A strict-correlation bound on the ground state of three electrons hopping on 5 sites of a face-centred cubic lattice

A finite lattice model has three spin-polarized electrons, at most one per site. With coordinates in units of 1/√2, the sites are A (1,0,0), B (2,0,1), C (1,1,1), D (1,0,2), E (0,1,2). The Coulomb pair energy 60/r is rounded to w = 60, 42, 35 at squared distances r² = 1, 2, 3. A trap 18r² around C gives the rounded site energies v = A 18, B 18, C 0, D 18, E 18. With n_i counting the particles on site i, the Hamiltonian is Ĥ = T + Σ v_i n_i + W, where W is the total repulsion and T hops with amplitude −t = −3 along the bonds AB, AC, BC, BD, CD, CE, DE. E₀ is its lowest eigenvalue.

Bounds are rounded outwards (lower ones down, upper ones up). Gaps come from the printed numbers.

The pair energies are
   B  C  D  E
A 60 60 42 35
B    60 60 35
C       60 60
D          60

Upper bounds. Without hopping, the best configuration (list of occupied sites) is ABE, with repulsion 60 + 35 + 35 = 130 and site energy 54, so E₀ ≤ 184. A trial vector from diagonalizing 10 states gives E₀ ≤ 180.552, with ⟨n⟩ = A 0.97, B 0.78, C 0.13, D 0.14, E 0.99 (rounding makes them total 3.01). Gaps are relative to the 3.448 that hopping gains.

Lower bounds. For any potential u, Ĥ = (T + Σ (v_i + u_i) n_i) + (W − Σ u_i n_i). The first part describes free fermions, and is at least the sum of its lowest filled levels, which are rounded down here. The second is classical, and is at least its minimum over the 10 configurations.
1. Take u = 0. The filled levels sum to −2.295 + 15.313 + 16.145 = 29.163. The classical minimum is 130, at ABE. So E₀ ≥ 159.163 (gap 620%).
2. Take u = −v, which leaves bare hopping. The filled levels sum to −8.807 − 1.855 + 1.387 = −9.275. The classical minimum is 130 + 54 = 184, at ABE. So E₀ ≥ 174.725 (gap 169%).
3. Take the mean field of the trial occupations, Σ_{j≠i} w_ij ⟨n_j⟩, rounded and shifted: u = (18, 32, 96, 78, 0). The filled levels sum to 17.757 + 35.168 + 50.294 = 103.219. The classical minimum is 162 − 192 = −30, at ACD. So E₀ ≥ 73.219 (gap 3113%).
4. Maximize over u, which is Kohn–Sham theory with the strictly correlated functional, and round: u = (0, 2, 25, 9, 0). The filled levels sum to 12.743 + 16.997 + 21.460 = 51.200. The classical minimum is 130 − 2 = 128, at ABE (tied with ACD, ADE and BCE). So E₀ ≥ 179.200 (gap 39%).

Before u is rounded, mixtures of the free ground states and of the classical minima share one density, A 0.96, B 0.81, C 0.19, D 0.19, E 0.85 (uncertified). The determinant of the filled levels is itself a trial state, with energy at most 182.9. The gap of 1.352 has two sources: the trial vector lies 0.805 above step 4's sum of levels and 0.547 above its classical minimum. Seven of the vector's likeliest configurations are
configuration | repulsion W | Σu | W − Σu above its minimum | probability
ABE | 60 + 35 + 35 = 130 | 2 | 0 | 0.738
ADE | 42 + 35 + 60 = 137 | 9 | 0 | 0.127
ACE | 60 + 35 + 60 = 155 | 25 | 2 | 0.087
BCE | 60 + 35 + 60 = 155 | 27 | 0 | 0.031
ABC | 60 + 60 + 60 = 180 | 27 | 25 | 0.0065
ABD | 60 + 42 + 60 = 162 | 11 | 23 | 0.0065
CDE | 60 + 60 + 60 = 180 | 34 | 18 | 0.0022

Changing the hopping, with u optimized anew and each gap relative to that hopping's gain:
t | E₀ ≥, with u = 0 | E₀ ≥, best u | E₀ ≤ | gap
1 | 163.7 | 183.298 | 183.528 | 49%
3 | 159.1 | 179.200 | 180.552 | 39%
10 | 141.6 | 159.67 | 163.77 | 20%
30 | 82.7 | 100.47 | 105.58 | 6.5%
100 | −132.8 | −114.30 | −109.14 | 1.8%